Temple's inequality for Rydberg atoms with blockade on a graph of eight sites and 14 bonds

The bonds ⟨ij⟩ are 1–2, 1–3, 2–3, 2–4, 2–5, 2–6, 3–5, 3–6, 3–7, 4–5, 5–6, 5–8, 6–7, 6–8. Each atom is 0 or 1 (excited, at energy δ), and bonded atoms are never both excited. Each allowed flip has amplitude −g. Enclose the lowest eigenvalue E₀ for
  (a) g = 2; δ = −3
  (b) g = 2; δ = −1

Bounds on energies and overlaps are rounded outwards (lower ones down, upper ones up). Percentages come from the rounded numbers as printed.

(a) No off-diagonal element is positive, so by Perron–Frobenius some ground state is nonnegative and has every symmetry. Up to the site permutations (1 4 8 7)(2 5 6 3) and (1 4)(3 5)(7 8), the amplitudes (with their weights) are ψ₁ on 00000000 (1), ψ₂ on 10000000 (4), ψ₃ on 01000000 (4), ψ₄ on 10010000 (4), ψ₅ on 10001000 (8), ψ₆ on 10000001 (2), ψ₇ on 10010100 (4), ψ₈ on 10010010 (4), ψ₉ on 10010011 (1). The weight w counts the configurations that share an amplitude. H is symmetric for the squared norm Σ wψ², and ⟨H⟩ = Σ wψ(Hψ)/Σ wψ². On the amplitudes, H acts as
  (Hψ)₁ = −8ψ₂ − 8ψ₃
  (Hψ)₂ = −2ψ₁ − 3ψ₂ − 4ψ₄ − 4ψ₅ − 2ψ₆
  (Hψ)₃ = −2ψ₁ − 3ψ₃ − 4ψ₅
  (Hψ)₄ = −4ψ₂ − 6ψ₄ − 2ψ₇ − 4ψ₈
  (Hψ)₅ = −2ψ₂ − 2ψ₃ − 6ψ₅ − 2ψ₇
  (Hψ)₆ = −4ψ₂ − 6ψ₆ − 4ψ₈
  (Hψ)₇ = −2ψ₄ − 4ψ₅ − 9ψ₇
  (Hψ)₈ = −4ψ₄ − 2ψ₆ − 9ψ₈ − 2ψ₉
  (Hψ)₉ = −8ψ₈ − 12ψ₉

Delete row and column 8. What is left maps (4, 4, 2, 4, 3, 3, 5, 1) to (−48, −54, −26, −50, −40, −34, −65, −12), so none of its levels is below the smallest entry-by-entry ratio of the second vector to the first (Barta). By interlacing, the second level of these equations is at least β = −27/2. Then ⟨(H − E₀)(H − β)⟩ ≥ 0 gives E₀ ≥ ⟨H⟩ − σ²/(β − ⟨H⟩), for a state of variance σ² with ⟨H⟩ < β (Temple), while E₀ ≤ ⟨H⟩.

ψ = (0, 1, 0, 1, 0, 1, 0, 2, 4) has Hψ = (−8, −9, 0, −18, −2, −18, −2, −32, −64), and
  ⟨ψ|ψ⟩ = 4 + 4 + 2 + 16 + 16 = 42
  ⟨ψ|Hψ⟩ = −36 − 72 − 36 − 256 − 256 = −656
  ⟨Hψ|Hψ⟩ = 64 + 324 + 1296 + 32 + 648 + 16 + 4096 + 4096 = 10572
So ⟨H⟩ = −656/42 = −328/21 ≤ −15.6190 and σ² = 10572/42 − (656/42)² ≈ 7.7596. In terms of the three sums, Temple's bound is (β⟨ψ|Hψ⟩ − ⟨Hψ|Hψ⟩)/(β⟨ψ|ψ⟩ − ⟨ψ|Hψ⟩), so E₀ ≥ [−(27/2)·(−656) − 10572]/[−(27/2)·42 + 656] = −1716/89 ≥ −19.2809.

ψ = (2, 3, 1, 5, 1, 4, 2, 8, 16) has Hψ = (−32, −45, −11, −78, −18, −68, −32, −132, −256), and
  ⟨ψ|ψ⟩ = 4 + 36 + 4 + 100 + 8 + 32 + 16 + 256 + 256 = 712
  ⟨ψ|Hψ⟩ = −64 − 540 − 44 − 1560 − 144 − 544 − 256 − 4224 − 4096 = −11472
  ⟨Hψ|Hψ⟩ = 1024 + 8100 + 484 + 24336 + 2592 + 9248 + 4096 + 69696 + 65536 = 185112
So ⟨H⟩ = −11472/712 = −1434/89 ≤ −16.1123 and σ² = 185112/712 − (11472/712)² ≈ 0.3806. Then E₀ ≥ [−(27/2)·(−11472) − 185112]/[−(27/2)·712 + 11472] = −504/31 ≥ −16.2581. This state's squared overlap with the ground state is at least (β − ⟨H⟩)/(β − E₀) (Eckart), and so by the lower bound at least 0.947.

Hence −16.2581 ≤ E₀ ≤ −16.1123, a gap of 3.5% of the trial energy's depth below the best unsymmetrized configuration (at −12). Numerically (uncertified) E₀ ≈ −16.1460, so the lower bound has 77% of the slack.

(b) Now
  (Hψ)₁ = −8ψ₂ − 8ψ₃
  (Hψ)₂ = −2ψ₁ − ψ₂ − 4ψ₄ − 4ψ₅ − 2ψ₆
  (Hψ)₃ = −2ψ₁ − ψ₃ − 4ψ₅
  (Hψ)₄ = −4ψ₂ − 2ψ₄ − 2ψ₇ − 4ψ₈
  (Hψ)₅ = −2ψ₂ − 2ψ₃ − 2ψ₅ − 2ψ₇
  (Hψ)₆ = −4ψ₂ − 2ψ₆ − 4ψ₈
  (Hψ)₇ = −2ψ₄ − 4ψ₅ − 3ψ₇
  (Hψ)₈ = −4ψ₄ − 2ψ₆ − 3ψ₈ − 2ψ₉
  (Hψ)₉ = −8ψ₈ − 4ψ₉

Delete row and column 8. What is left maps (5, 4, 2, 3, 2, 2, 2, 1) to (−48, −38, −20, −26, −20, −20, −20, −4), so β = −10.

ψ = (3, 3, 1, 3, 1, 3, 1, 3, 4) has Hψ = (−32, −31, −11, −32, −12, −30, −13, −35, −40), and
  ⟨ψ|ψ⟩ = 9 + 36 + 4 + 36 + 8 + 18 + 4 + 36 + 16 = 167
  ⟨ψ|Hψ⟩ = −96 − 372 − 44 − 384 − 96 − 180 − 52 − 420 − 160 = −1804
  ⟨Hψ|Hψ⟩ = 1024 + 3844 + 484 + 4096 + 1152 + 1800 + 676 + 4900 + 1600 = 19576
So ⟨H⟩ = −1804/167 ≤ −10.8023 and σ² = 19576/167 − (1804/167)² ≈ 0.5298. Then E₀ ≥ [−10·(−1804) − 19576]/[−10·167 + 1804] = −768/67 ≥ −11.4627.

ψ = (12, 12, 5, 13, 5, 12, 6, 14, 16) has Hψ = (−136, −132, −49, −142, −56, −128, −64, −150, −176), and
  ⟨ψ|ψ⟩ = 144 + 576 + 100 + 676 + 200 + 288 + 144 + 784 + 256 = 3168
  ⟨ψ|Hψ⟩ = −1632 − 6336 − 980 − 7384 − 2240 − 3072 − 1536 − 8400 − 2816 = −34396
  ⟨Hψ|Hψ⟩ = 18496 + 69696 + 9604 + 80656 + 25088 + 32768 + 16384 + 90000 + 30976 = 373668
So ⟨H⟩ = −34396/3168 = −8599/792 ≤ −10.8573 and σ² = 373668/3168 − (34396/3168)² ≈ 0.0693. Then E₀ ≥ [−10·(−34396) − 373668]/[−10·3168 + 34396] = −1061/97 ≥ −10.9382. This state's squared overlap with the ground state is at least 0.913.

Hence −10.9382 ≤ E₀ ≤ −10.8573, a gap of 1.2% of the trial energy's depth below the best unsymmetrized configuration (at −4). Numerically E₀ ≈ −10.8633, so the lower bound has 93% of the slack.